Anticommutation bounds for Ising bonds with mixed axes in a field on a 12-site fragment of the simple cubic lattice

With Pauli matrices X, Y, Z on 12 sites, H is the sum of
XᵢXⱼ on i–j = 2–3, 4–7, 5–8, 8–9
ZᵢZⱼ on i–j = 1–2, 1–7, 2–8, 3–9, 4–5, 5–6, 6–9, 7–8, 8–10, 8–11, 10–12, 11–12
−Zᵢ on every site
Bound its lowest eigenvalue E₀.

Bounds, including those on the stars' eigenvalues, are rounded outwards (lower ones down, upper ones up). Percentages come from the printed bounds.

The 28 terms alone give E₀ ≥ −28×1 = −28. If strings P anticommute in pairs, (Σ cP)² = Σ c². Split H into such groups, and add up their minima:
  X₂X₃ + Z₁Z₂ ≥ −√2
  X₄X₇ + Z₁Z₇ ≥ −√2
  X₅X₈ + Z₅Z₆ ≥ −√2
  X₈X₉ + Z₆Z₉ ≥ −√2
  the 20 terms left, one by one, ≥ −20
So E₀ ≥ −4×√2 − 20×1 ≥ −25.657.

Halving some terms between two groups does better:
  0.5X₂X₃ + Z₂Z₈ ≥ −√1.25
  0.5X₂X₃ − Z₃ ≥ −√1.25
  0.5X₄X₇ + Z₁Z₇ ≥ −√1.25
  0.5X₄X₇ − Z₄ ≥ −√1.25
  0.5X₅X₈ − Z₅ ≥ −√1.25
  0.5X₅X₈ − Z₈ ≥ −√1.25
  0.5X₈X₉ + Z₃Z₉ ≥ −√1.25
  0.5X₈X₉ + Z₆Z₉ ≥ −√1.25
  the 16 terms left, one by one, ≥ −16
So E₀ ≥ −8×√1.25 − 16×1 ≥ −24.945.

Or split H into stars, each with the field on a site and half of each of its bonds. Their lowest eigenvalues are at least −2 for {1,6,10,11,12}, −2.062 for {2,5,7,9}, −1.582 for {3,4} and −3.163 for {8}, so E₀ ≥ −24.575.

From above, take a stabilizer state with Z₂ = Z₃ = Z₄ = Z₆ = Z₇ = Z₁₀ = Z₁₁ = +1 and Z₁Z₂ = Z₂Z₈ = Z₃Z₉ = Z₄Z₅ = Z₁₀Z₁₂ = −1. Then Z₁Z₇ = Z₁Z₂·Z₂·Z₇ = −1, Z₅Z₆ = Z₄Z₅·Z₄·Z₆ = −1, Z₆Z₉ = Z₃Z₉·Z₃·Z₆ = −1, Z₇Z₈ = Z₂Z₈·Z₂·Z₇ = −1, Z₈Z₁₀ = Z₂Z₈·Z₂·Z₁₀ = −1, Z₈Z₁₁ = Z₂Z₈·Z₂·Z₁₁ = −1, Z₁₁Z₁₂ = Z₁₀Z₁₂·Z₁₀·Z₁₁ = −1, Z₁ = Z₁Z₂·Z₂ = −1 (frustrated), Z₅ = Z₄Z₅·Z₄ = −1 (frustrated), Z₈ = Z₂Z₈·Z₂ = −1 (frustrated), Z₉ = Z₃Z₉·Z₃ = −1 (frustrated) and Z₁₂ = Z₁₀Z₁₂·Z₁₀ = −1 (frustrated). The other 4 terms average 0, as each anticommutes with one of these (X₂X₃ with Z₂, X₄X₇ with Z₄, X₅X₈ with Z₂Z₈, X₈X₉ with Z₂Z₈). So E₀ ≤ −19×1 + 5×1 = −14.

A Lanczos vector on 4096 states certifies E₀ ≤ −14.46152. Relative to that upper bound, the groups are 72% off, the stars 70% and the stabilizer state 3.2%. A moment bound minimizes ⟨H⟩ requiring only ⟨O†O⟩ ≥ 0, for O in the span of 1 and:
  the 36 single Paulis (49 moments after symmetry): E₀ ≥ −17.729, 23% off
  the 28 terms, knowing only which anticommute (Lovász): E₀ ≥ −24.465, 69% off
  the terms, with their true products (144 moments): E₀ ≥ −14.713, 1.7% off
  + all strings on a site or bond (258 moments, 0.3 s): E₀ ≥ −14.46181, 0.0020% off
  + products of touching terms (443 moments, 0.5 s): E₀ ≥ −14.46153, <0.001% off
  + products of any two terms (2293 moments, 39 s): E₀ ≥ −14.46153, <0.001% off

Uncertified means of each type of term:
term | Lovász | last relaxation | a ground state
XX | −0.229 | −0.237 | −0.237
ZZ | −0.978 | −0.954 | −0.954
Z | 0.984 | 0.172 | 0.172